Band bottom of a rhombohedral array of quantum dots with space group R3̄m

A particle in the infinite continuum has H = −∇²/(4π²) + V. The cell is spanned by two unit vectors 120° apart and a perpendicular one of length 2, with extra translations (2/3, 1/3, 1/3) and (1/3, 2/3, 2/3). With centres in fractional coordinates, V = −0.8 in balls of radius 0.22 centred at (0, 0, 13/60) and (0, 0, 47/60); and V = 0 elsewhere. Bound its least energy E₀.

Bounds are rounded outwards (lower ones down, upper ones up), and each term in a sum's upper bound is rounded up. Percentage widths come from the printed numbers.

The balls fill f = 6×(4π/3)×0.22³/(2×√3/2) ≈ 0.15451 of the cell. So ⟨V⟩ ≈ −0.12361, its variance is σ² ≈ 0.08361, and −0.8 ≤ E₀ ≤ −0.1236. Wave vectors are listed in the reciprocal basis, so exp(2πi G·r) is periodic for integers G = (h, j, l) with j + l − h divisible by 3, and |G|² = (4/3)[h² + hj + j² + 0.1875l²]. The ground state is periodic, and every wave but the constant has kinetic energy t = |G|² ≥ 19/12. Temple's bound is ⟨V⟩ − σ²/(19/12 − 0.8 − ⟨V⟩) ≥ −0.2158. Capping all those t at 19/12 lowers H to 19/12 + V minus 19/12 times the projector on the constant. So E is a lower bound if 19/12 + V − E is positive, with harmonic mean at least 19/12. At E = −0.1992 that mean is 1/(0.15451/(19/12 − 0.6008) + 0.84549/(19/12 + 0.1992)) ≈ 1.58334.

The Fourier coefficients are V(G) = V f F S, where F = 3(sin x − x cos x)/x³ at x = 2π|G| × radius, and S is the mean of exp(−2πi G·r) over the centres. Let w sum |V(G)|² over a set of equivalent G, so that by Parseval the w total σ². Off the constant, H ≥ t − 0.8, so by the Schur complement any E below 47/60 with Σ w/(t − 0.8 − E) ≤ ⟨V⟩ − E is a lower bound. Try E = −0.1558, with F and w calculated from unrounded values:

G | count | t | x | F | S | w | w/(t − 0.6442) ≤
(1, 0, 1) | 6 | 19/12 | 1.74 | 0.728 | 0.208 | 0.002102 | 0.00224
(0, 0, 3) | 2 | 2.25 | 2.07 | 0.631 | −0.588 | 0.0042045 | 0.00262
(0, 1, 2) | 6 | 7/3 | 2.11 | 0.620 | −0.914 | 0.029368 | 0.01739
(1, 1, 0) | 6 | 4 | 2.76 | 0.417 | 1 | 0.015957 | 0.00476
(1, 0, 4) | 6 | 16/3 | 3.19 | 0.289 | 0.669 | 0.003436 | 0.00074
(0, 2, 1) | 6 | 67/12 | 3.27 | 0.268 | 0.208 | 0.0002853 | 0.00006
(1, 1, 3) | 12 | 6.25 | 3.46 | 0.216 | −0.588 | 0.002968 | 0.00053
(2, 0, 2) | 6 | 19/3 | 3.48 | 0.210 | −0.914 | 0.003386 | 0.00060

The remaining 0.0219, or 26% of σ², has t ≥ 91/12 and adds at most 0.00316. The total, 0.03210, is under ⟨V⟩ − E ≥ 0.03219, so E₀ ≥ −0.1558, which beats −0.1992.

In real space, cut out a ball of radius 0.305 around each dot, with a free (Neumann) wall, which can only lower the energy. These don't overlap, and H ≥ 0 between them. At E = −0.3205 the radial solution sin(qr)/r has q ≈ 4.351, no node, and u′/u ≈ −1.481 at r = 0.22. The outer solution, with decay rate 3.557 and no slope at the wall, has the lower value −1.482 there. Joined, they make a positive u with Hu ≥ Eu, so E₀ ≥ −0.3205, which is no better than −0.1558.

Now keep all waves below t = Λ, and write [g] for a function's matrix in them. Schur's bound subtracts ([V²] − [V]²)/(Λ − 0.8 − E) from [V]. Capping the kinetic energy at Λ replaces [V] by [1/(Λ + V − E)]⁻¹ − Λ + E, since a positive g is at least [1/g]⁻¹. Either way, E is a lower bound if t plus that matrix has no eigenvalue below E.

waves | Λ | Ritz (upper) | Schur | capped | width/(⟨V⟩ − E₀) | time
1 | 19/12 | −0.123 | −0.208 | −0.200 | 298% | 2 ms
15 | 4 | −0.140 | −0.160 | −0.158 | 70% | 3 ms
51 | 91/12 | −0.1485 | −0.1525 | −0.1523 | 15% | 6 ms
155 | 16 | −0.1489 | −0.1505 | −0.1505 | 6.2% | 27 ms
391 | 30.25 | −0.14938 | −0.14989 | −0.14988 | 1.9% | 0.2 s
999 | 667/12 | −0.14947 | −0.14968 | −0.14967 | 0.77% | 2.1 s

So −0.14967 ≤ E₀ ≤ −0.14947. The table's percentages take ⟨V⟩ − E₀ as 0.02586. From 155 waves on, the width falls about as Λ^−1.7. The Ritz state has kinetic energy 0.030, and 22% of its weight in the balls, which fill 15%.

Second-order perturbation theory has Σw/t ≈ 0.001328 + 0.001869 + 0.012586 + 0.003989 + 0.000644 + 0.000051 + 0.000475 + 0.000535, plus at most 0.00289. Its energy, in [−0.1480, −0.1450], is provably too high.

At other strengths:

V scaled by | ⟨V⟩ | capped, one wave | E₀ from 391 waves
−1 | 0.1236 | 0.0851 | [0.10416, 0.10451]
0.25 | −0.0309 | −0.0346 | [−0.03237, −0.03233]
1 | −0.1236 | −0.1992 | [−0.14988, −0.14938]
4 | −0.4944 | −2.0068 | [−1.105, −1.092]